Density-matrix bounds for HAlSe as the Al–Se bond stretches, (8e, 8o)

The model geometry is linear, with these bond lengths in Å: Al–Se 2.12; Al–H 1.57. From there Al–Se is set to r = 1.8, 2.12, 2.5, 3.1, 3.6, 4.2 and 5.3 Å, the pieces moving rigidly. At each point H is the Coulomb Hamiltonian of 8 electrons in the 8 natural orbitals of a ¹A₁ CASSCF/def2-SVP solution, with 20 inner orbitals (11 a₁, 1 a₂, 4 b₁, 4 b₂) kept full. This finite model is defined by its integrals in double precision, and its lower bounds say nothing about the continuum.

Orbitals at 2.12 Å (C2v labels; main atomic weights):
1 (a₁): σ(Al–H); H 1s 49%, Al 3s 29%
2 (b₁), 3 (b₂): π(Al–Se); Se 4p 81%, Al 3p 18%
4 (a₁): σ(Al–Se); Se 4p 64%, Al 3p 11%
5 (a₁): σ*(Al–Se, Al–H); Al 3s 46%, H 1s 23%, non-valence 10%
6 (b₁), 7 (b₂): π*(Al–Se); Al 3p 55%, Se 4p 16%, non-valence 29%
8 (a₁): σ*(Al–Se, Al–H); Al 3p 35%, H 1s 20%, non-valence 34%

E(r) is H's lowest singlet eigenvalue, in millihartree (mEh) from −2641.993 hartree. The correlation energy will mean its depth below the restricted Hartree–Fock solution of H that is reached from Φ, the closed-shell determinant of these orbitals with most weight in that state. How do the lower bounds hold up along this path, and do MP2 or coupled cluster fall below them?

Energy bounds are rounded outwards (lower ones down, upper ones up), and MP2, CCSD and CCSD(T) energies towards E. The bounds' gaps, and the percentages that follow, come from the printed numbers.

⟨H⟩ is linear in the one- and two-electron density matrices (the moments), so its minimum under conditions that every state obeys is a lower bound, here certified in interval arithmetic. The minimizing moments are called the optimum. With annihilators a, occupations n = a†a and their total N, ⟨B†B⟩ ≥ 0 for any linear combination B of monomials aa (D), a†a† (Q) or a†a (G). For aaa (T1) or a†aa (T2), the three-electron terms cancel in ⟨B†B + BB†⟩ ≥ 0. The moments are spin-invariant, and obey the sum rules ⟨X(N − 8)⟩ = ⟨XS_z⟩ = 0 for X = 1 or a†a.

Full CI gives the trial state Ψ (¹A₁), which is numerically exact, so the gaps below are the lower bounds' own slack.
r | natural occupations | weight of Φ | correlation energy | E ≤
1.8 Å | 1.98 1.98 1.98 1.97 0.03 0.03 0.03 0.01 | 0.95 | 63.2 | 3.830
2.12 Å | 1.98 1.97 1.97 1.96 0.04 0.04 0.04 0.02 | 0.94 | 70.8 | −71.300
2.5 Å | 1.97 1.95 1.95 1.93 0.07 0.05 0.05 0.02 | 0.91 | 80.7 | −38.073
3.1 Å | 1.97 1.91 1.91 1.84 0.17 0.09 0.09 0.02 | 0.83 | 76.9 | 45.85
3.6 Å | 1.97 1.84 1.84 1.77 0.32 0.12 0.12 0.02 | 0.73 | 59.3 | 88.77
4.2 Å | 1.98 1.88 1.74 1.74 0.53 0.06 0.06 0.02 | 0.69 | 60.7 | 100.372
5.3 Å | 1.98 1.88 1.68 1.68 0.63 0.06 0.06 0.02 | 0.64 | 65.2 | 102.836

Lower bounds, with each gap as a share of the correlation energy:
r | DQ | DQG | DQG+T1 | DQG+T1+T2
1.8 Å | −234 (376%) | −2.07 (9.3%) | 2.576 (2.0%) | 3.700 (0.21%)
2.12 Å | −355 (401%) | −78.61 (10%) | −73.38 (2.9%) | −71.543 (0.34%)
2.5 Å | −415 (467%) | −47.79 (12%) | −42.00 (4.9%) | −38.662 (0.73%)
3.1 Å | −562 (790%) | 30.31 (20%) | 36.56 (12%) | 43.78 (2.7%)
3.6 Å | −659 (1261%) | 69.52 (32%) | 75.95 (22%) | 85.19 (6.0%)
4.2 Å | −676 (1279%) | 92.98 (12%) | 96.30 (6.7%) | 100.016 (0.59%)
5.3 Å | −807 (1395%) | 98.15 (7.2%) | 100.75 (3.2%) | 102.774 (0.095%)
mean seconds | 0.1 | 0.2 | 0.4 | 2.5

Next is the DQG optimum, uncertified. An eigenvalue is the least value of a condition's mean square over B with coefficients of norm 1 (– if above −10⁻⁵). At 3.6 Å, 4.2 Å and 5.3 Å another singlet is so close that the optimum may resemble a mixture of states.
r | DQG gap | largest difference from Ψ's occupations | T1 eigenvalue | T2 eigenvalue | gap closed by T1
1.8 Å | 5.90 | 0.0063 | −0.0069 | −0.011 | 79%
2.12 Å | 7.31 | 0.0088 | −0.0094 | −0.013 | 72%
2.5 Å | 9.717 | 0.016 | −0.013 | −0.016 | 60%
3.1 Å | 15.54 | 0.044 | −0.019 | −0.023 | 40%
3.6 Å | 19.25 | 0.10 | −0.019 | −0.039 | 33%
4.2 Å | 7.392 | 0.11 | −0.017 | −0.028 | 45%
5.3 Å | 4.686 | 0.14 | −0.019 | −0.035 | 55%

At 2.12 Å, Ψ has the leading weights |22220000⟩ 0.938, |21120110⟩ 0.0078, |21211100⟩ 0.0062 (digits are occupations of that point's natural orbitals, in order). The DQG optimum violates T1, for example on orbitals 2, 3 [π(Al–Se)] and 6, 7 [π*(Al–Se)]. Take B₁ = a₆↑a₃↓a₃↑ and B₂ = a₇↓a₃↑a₂↑ (braces are anticommutators).
rounded mean of | Ψ | DQG
{B₁†, B₁} = n₃↑n₃↓n₆↑ + (1−n₃↑)(1−n₃↓)(1−n₆↑) = 1 − n₃↑ − n₃↓ − n₆↑ + n₃↑n₃↓ + n₃↑n₆↑ + n₃↓n₆↑ | 0.0194 | 0.0183
{B₂†, B₂} = n₂↑n₃↑n₇↓ + (1−n₂↑)(1−n₃↑)(1−n₇↓) | 0.0099 | 0.0033
{B₁†, B₂} = −[n₃↑ + (1−n₃↑)]a†₃↓a†₆↑a₇↓a₂↑ = −a†₃↓a†₆↑a₇↓a₂↑ | 0.0095 | 0.0110
In the last column the cross term's size exceeds the Cauchy–Schwarz limit √(0.0183×0.0033) = 0.0078. For B = B₁ − 2B₂, ⟨B†B + BB†⟩ = 0.0183 + 4×0.0033 − 4×0.0110 = −0.0125, against 0.0210 in Ψ. Alone, this 2×2 block gives E ≥ −78.52, closing 1.2% of the gap.

That optimum also violates T2, for example on orbitals 2 [π(Al–Se)], 4 [σ(Al–Se)], 5 [σ*(Al–Se, Al–H)] and 6 [π*(Al–Se)]. Take B₁ = a†₆↓a₆↑a₄↑ and B₂ = a†₅↓a₆↑a₂↑.
rounded mean of | Ψ | DQG
{B₁†, B₁} = n₄↑n₆↑(1−n₆↓) + (1−n₄↑)(1−n₆↑)n₆↓ = n₆↓ + n₄↑n₆↑ − n₄↑n₆↓ − n₆↑n₆↓ | 0.0091 | 0.0065
{B₂†, B₂} = n₂↑(1−n₅↓)n₆↑ + (1−n₂↑)n₅↓(1−n₆↑) | 0.0038 | −0.0005
{B₁†, B₂} = −[n₆↑ + (1−n₆↑)]a†₄↑a†₅↓a₆↓a₂↑ = −a†₄↑a†₅↓a₆↓a₂↑ | 0.0032 | 0.0054
The last column's −0.0005 for B₂ is already impossible, and the cross term makes it worse. For B = B₁ − B₂, ⟨B†B + BB†⟩ = 0.0065 − 0.0005 − 2×0.0054 = −0.0048, against 0.0065 in Ψ. Alone, this 2×2 block gives E ≥ −78.54, closing 1.0% of the gap.

At 3.6 Å, where the DQG gap is largest in mEh, Ψ has the leading weights |22220000⟩ 0.734, |22111010⟩ 0.057, |21211100⟩ 0.057. The DQG optimum violates T1, for example on orbitals 1 [σ(Al–H)], 5 [σ*(Al–Se)] and 8 [σ*(Al–H)]. For B = a₈↑a₅↑a₁↑, {B†, B} = n₁↑n₅↑n₈↑ + (1−n₁↑)(1−n₅↑)(1−n₈↑) = 1 − n₁↑ − n₅↑ − n₈↑ + n₁↑n₅↑ + n₁↑n₈↑ + n₅↑n₈↑ has the mean 0.003 in Ψ, but −0.004 in that optimum. Alone, this inequality gives E ≥ 69.57, closing 0.3% of the gap.

That optimum also violates T2, for example on orbitals 2 [Se 4pπ], 4 [σ(Al–Se)], 5 [σ*(Al–Se)] and 6 [Al 3pπ]. Take B₁ = a†₅↓a₆↑a₄↑ and B₂ = a†₆↓a₆↑a₂↑.
rounded mean of | Ψ | DQG
{B₁†, B₁} = n₄↑(1−n₅↓)n₆↑ + (1−n₄↑)n₅↓(1−n₆↑) = n₅↓ − n₄↑n₅↓ + n₄↑n₆↑ − n₅↓n₆↑ | 0.037 | 0.074
{B₂†, B₂} = n₂↑n₆↑(1−n₆↓) + (1−n₂↑)(1−n₆↑)n₆↓ | 0.010 | 0.000
{B₁†, B₂} = −[n₆↑ + (1−n₆↑)]a†₄↑a†₆↓a₅↓a₂↑ = −a†₄↑a†₆↓a₅↓a₂↑ | 0.011 | 0.023
In the last column B₂ has a mean square of about zero, which by Cauchy–Schwarz leaves no room for such a cross term. For B = B₁ − 3B₂, ⟨B†B + BB†⟩ = 0.074 + 9×0.000 − 6×0.023 = −0.064, against 0.061 in Ψ. Alone, this 2×2 block gains next to nothing.

At 5.3 Å, Ψ has the leading weights |22220000⟩ 0.638, |22202000⟩ 0.147, |22022000⟩ 0.147. The DQG optimum violates T1, for example on orbitals 2 [σ on Al] and 6, 7 [Al 3pπ]. Take B₁ = a₇↓a₇↑a₆↑ and B₂ = a₆↑a₂↓a₂↑.
rounded mean of | Ψ | DQG
{B₁†, B₁} = n₆↑n₇↑n₇↓ + (1−n₆↑)(1−n₇↑)(1−n₇↓) = 1 − n₆↑ − n₇↑ − n₇↓ + n₆↑n₇↑ + n₆↑n₇↓ + n₇↑n₇↓ | 0.940 | 0.919
{B₂†, B₂} = n₂↑n₂↓n₆↑ + (1−n₂↑)(1−n₂↓)(1−n₆↑) | 0.030 | 0.019
{B₁†, B₂} = [n₆↑ + (1−n₆↑)]a†₇↑a†₇↓a₂↓a₂↑ = a†₇↑a†₇↓a₂↓a₂↑ | −0.167 | −0.166
In the last column the cross term's size exceeds the Cauchy–Schwarz limit √(0.919×0.019) = 0.132. For B = B₁ + 5B₂, ⟨B†B + BB†⟩ = 0.919 + 25×0.019 − 10×0.166 = −0.266, against 0.020 in Ψ. Alone, this 2×2 block, the better of two tried, gives E ≥ 98.86, closing 15% of the gap.

MP2, CCSD (iterated from the CISD amplitudes) and CCSD(T) are floating-point values for the same H, on the restricted Hartree–Fock solution that Φ relaxes to.
r | HOMO–LUMO gap (hartree) | MP2 | CCSD | CCSD(T)
1.8 Å | 0.70 | 16.2 | 4.14 | 4.026
2.12 Å | 0.58 | −59.5 | −70.55 | −70.94
2.5 Å | 0.43 | −23.7 | −35.4 | −37.37
3.1 Å | 0.33 | 85.0 | 50.4 | 47.33
3.6 Å | 0.31 | 123.9 | 90.48 | 89.34
4.2 Å | 0.27 | 136.2 | 101.25 | 100.85
5.3 Å | 0.24 | 142.9 | 103.04 | 102.977
All the values shown lie above the upper bounds, and so above E.

One point's lower bound and another's upper bound enclose E(5.3 Å) − E(2.12 Å), which the trial energies put at 174.136.
conditions | at least | at most | width over that
DQG | 98.15 − (−71.300) = 169.45 | 102.836 − (−78.61) = 181.446 | 6.9%
DQG+T1 | 100.75 − (−71.300) = 172.05 | 102.836 − (−73.38) = 176.216 | 2.4%
DQG+T1+T2 | 102.774 − (−71.300) = 174.074 | 102.836 − (−71.543) = 174.379 | 0.18%
DQG proves that 2.12 Å is the lowest of these points in this orbital space, whereas DQ cannot rule out 1.8 Å, 2.5 Å, 3.1 Å, 3.6 Å, 4.2 Å or 5.3 Å.